A moment bootstrap for the Kondo lattice model on the ladder with decorated rungs at n = 1

Spin-½ electrons move on an infinite one-dimensional lattice with sites A, B and C in each cell. Each site i also has a localized spin ½, labelled i′. Each cell's bonds, with the far end's cell offset in brackets, are of two types:
  α (legs): A–A(1), C–C(1)
  β (rungs): A–B, B–C
Coordination numbers are 3 for A and C, and 2 for B.

  H = −Σ_bonds t T_ij + Σ_sites J_K S_i·S_i′,

with T_ij = Σ_σ (c†_iσ c_jσ + h.c.), q_i = n_i − 1 and S_i the spin at i. Here t = 1 and J_K = 1. There is n = 1 electron per site, and e is the ground-state energy per site. Which families of operators raise the lower bound on e most?

Bounds on e are rounded outwards (lower ones down, upper ones up). Gaps and percentages come from the rounded bounds.

For any operators O_a, the matrix ⟨O_a† O_b⟩ is positive semidefinite. The expectation values (moments) of a ground state averaged over the symmetries of H, particle–hole included, obey this. So the least energy of all symmetric moments that do, and that have the given density, is a lower bound, which a sum of squares certifies. Sites are named by position, so B1 is site B of cell 1. The equations of motion
  [c↑(A1), H] = −[c↑(A0) + c↑(B1) + c↑(A2)] + 0.5(S(A1′)·σ c(A1))↑,
  [c↑(B0), H] = −[c↑(A0) + c↑(C0)] + 0.5(S(B0′)·σ c(B0))↑
suggest which O to try, with σ the Pauli matrices.

Positive density matrices on single bonds, kept throughout, give e ≥ −2.70944. At that optimum the amplitudes g = ⟨c†_i↑ c_j↑⟩ around the unprimed orbital of site A have Σg² = 3 × 0.4904² ≈ 0.721, above Pauli's limit ⟨n↑⟩(1 − ⟨n↑⟩) = 0.500 × 0.500 ≈ 0.250. Operators are taken from windows: those of radius 0 to 4, counted in bonds, around the site A0 hold 1, 4, 9, 15 and 21 sites. Taking as O every c_i and c†_i in the largest window gives −2.01388. That optimum has Σg² = 3 × 0.2726² ≈ 0.223. The orbital is empty, spin up, spin down or doubly occupied with probabilities 0.097, 0.403, 0.403 and 0.097, for which Cauchy–Schwarz allows 0.403(√0.097 + √0.097)² ≈ 0.156, so no state has these moments. Adding b_iσ = (2n_i,−σ − 1)c_iσ and S_i′ c_i gives −1.60795. With windows of radius 0, 1, 2, 3 and 4 this bound is −2.70944, −1.78841, −1.63432, −1.61236 and −1.60795.

Upper bounds come from trial states. Uncorrelated sites, filled at random so as to minimize just the on-site terms, have energy −0.75. A Fermi sea among frozen local spins (hardly any net spin) gives e ≤ −1.50515. Matrix-product states of bond dimension 16, 40 and 100 give e ≤ −1.46803, −1.54484 and −1.55839. A gap is the distance from a lower bound to −1.55839, relative to the energy −0.75 + 1.55839 = 0.80839 gained over the uncorrelated sites.

Each round now tries every remaining family and keeps the best. One-site operators fill the window of radius 3, and the others that of radius 2, which has 8 bonds. Here a pair i, j is a bond; a triple i, j, k is any three connected sites; l is two bonds from i. Adjoints and all spin components are included, and an index may be primed. A ground state also has ⟨[H, O]⟩ = 0, which is tried for number-conserving O of low degree whose equation needs no new moments. Trials above a size limit were skipped. Each entry is the rise of the rounded lower bound, in percent of the distance 0.04956 from −1.60795 to the upper bound, and 0 stands for anything under 0.05.
family | new moments at first | round 1 | round 2 | round 3
{n_i, n_i², S_i S_i′, S_i, c†_i c_j} | 292 | 0 | 0 | not tried
{c_i c_i, c_i c_j} | 43 | 0 | 0 | 0
q_i c_j | 106 | 0 | 0.7 | not tried
S_i c_j | 372 | 9.6 | kept | kept
c†_i c_j c_j | 105 | 0 | 0.7 | not tried
{c†_i b_j, b†_i b_j} | 182 | 0 | 0 | not tried
S_i b_j | 372 | 1.0 | 2.6 | not tried
q_i q_j c_k | 387 | 0 | 0 | not tried
q_i c_l | 176 | 0 | 0 | not tried
S_i c_l | 661 | 1.5 | 18.9 | kept
⟨[H, O]⟩ = 0 | 0 | 0 | 0.2 | 0.5
Once S_i c_j is in, the gain from S_i c_l grows from 1.5% to 18.9%. Once S_i c_j is in, the gain from S_i b_j grows from 1.0% to 2.6%.

In the ladder each row adds to those above it. The last columns are some uncertified means at one optimum. Sums and limits use their unrounded values.
added | moments | largest matrix | seconds for this solve alone | lower bound | gap | S_i·S_i′ on A and C | S_i·S_i′ on B | T_ij on α | T_ij on β | Σg² | its Cauchy–Schwarz limit
bonds only | 56 | 10 | <0.1 | −2.70944 | 142% | −0.094 | −0.094 | 1.961 | 1.961 | 0.721 | 0.250
c_i | 68 | 21 | <0.1 | −2.01388 | 56% | −0.560 | −0.560 | 1.090 | 1.090 | 0.223 | 0.156
{b_i, S_i′ c_i} | 157 | 63 | 0.1 | −1.60795 | 6.1% | −0.259 | −0.327 | 0.898 | 1.092 | 0.175 | 0.239
S_i c_j | 529 | 95 | 0.5 | −1.60320 | 5.5% | −0.243 | −0.306 | 0.903 | 1.106 | 0.178 | 0.242
S_i c_l | 1463 | 143 | 2 | −1.59383 | 4.4% | −0.224 | −0.299 | 0.912 | 1.105 | 0.180 | 0.244
⟨[H, O]⟩ = 0 | 1463 | 143 | 2 | −1.59357 | 4.4% | −0.223 | −0.298 | 0.911 | 1.107 | 0.180 | 0.244
A spin with three neighbours has Σ_j S_i·S_j ≥ −1.25. In the row 'bonds only', the unprimed orbital of site A holds a spin with probability 0.518, which allows −0.648, yet the sum is −1.107. The later rows respect this to 0.01 on that orbital.

From the bound −1.59357 after round 3, leaving out {b_i, S_i′ c_i} costs 0.29842; c_i costs 0.09498; S_i c_j costs 0.01365; S_i c_l costs 0.00955; ⟨[H, O]⟩ = 0 costs 0.00026.

The gap 0.03518 of the best bound splits among the terms of H by the difference of their uncertified means:
term | coefficient per site | mean in the bound | in the best trial state | part of the gap
S_i·S_i′ on A and C | 2/3 | −0.2228 | −0.1957 | 0.018
S_i·S_i′ on B | 1/3 | −0.2983 | −0.2380 | 0.020
T_ij on α bonds | −2/3 | 0.9114 | 0.8759 | 0.024
T_ij on β bonds | −2/3 | 1.1070 | 1.1470 | −0.027

Result: −1.59357 ≤ e ≤ −1.55839, a gap of 4.4%. The best mean-field energy found, −1.50515, is too high by 0.05324 to 0.08842.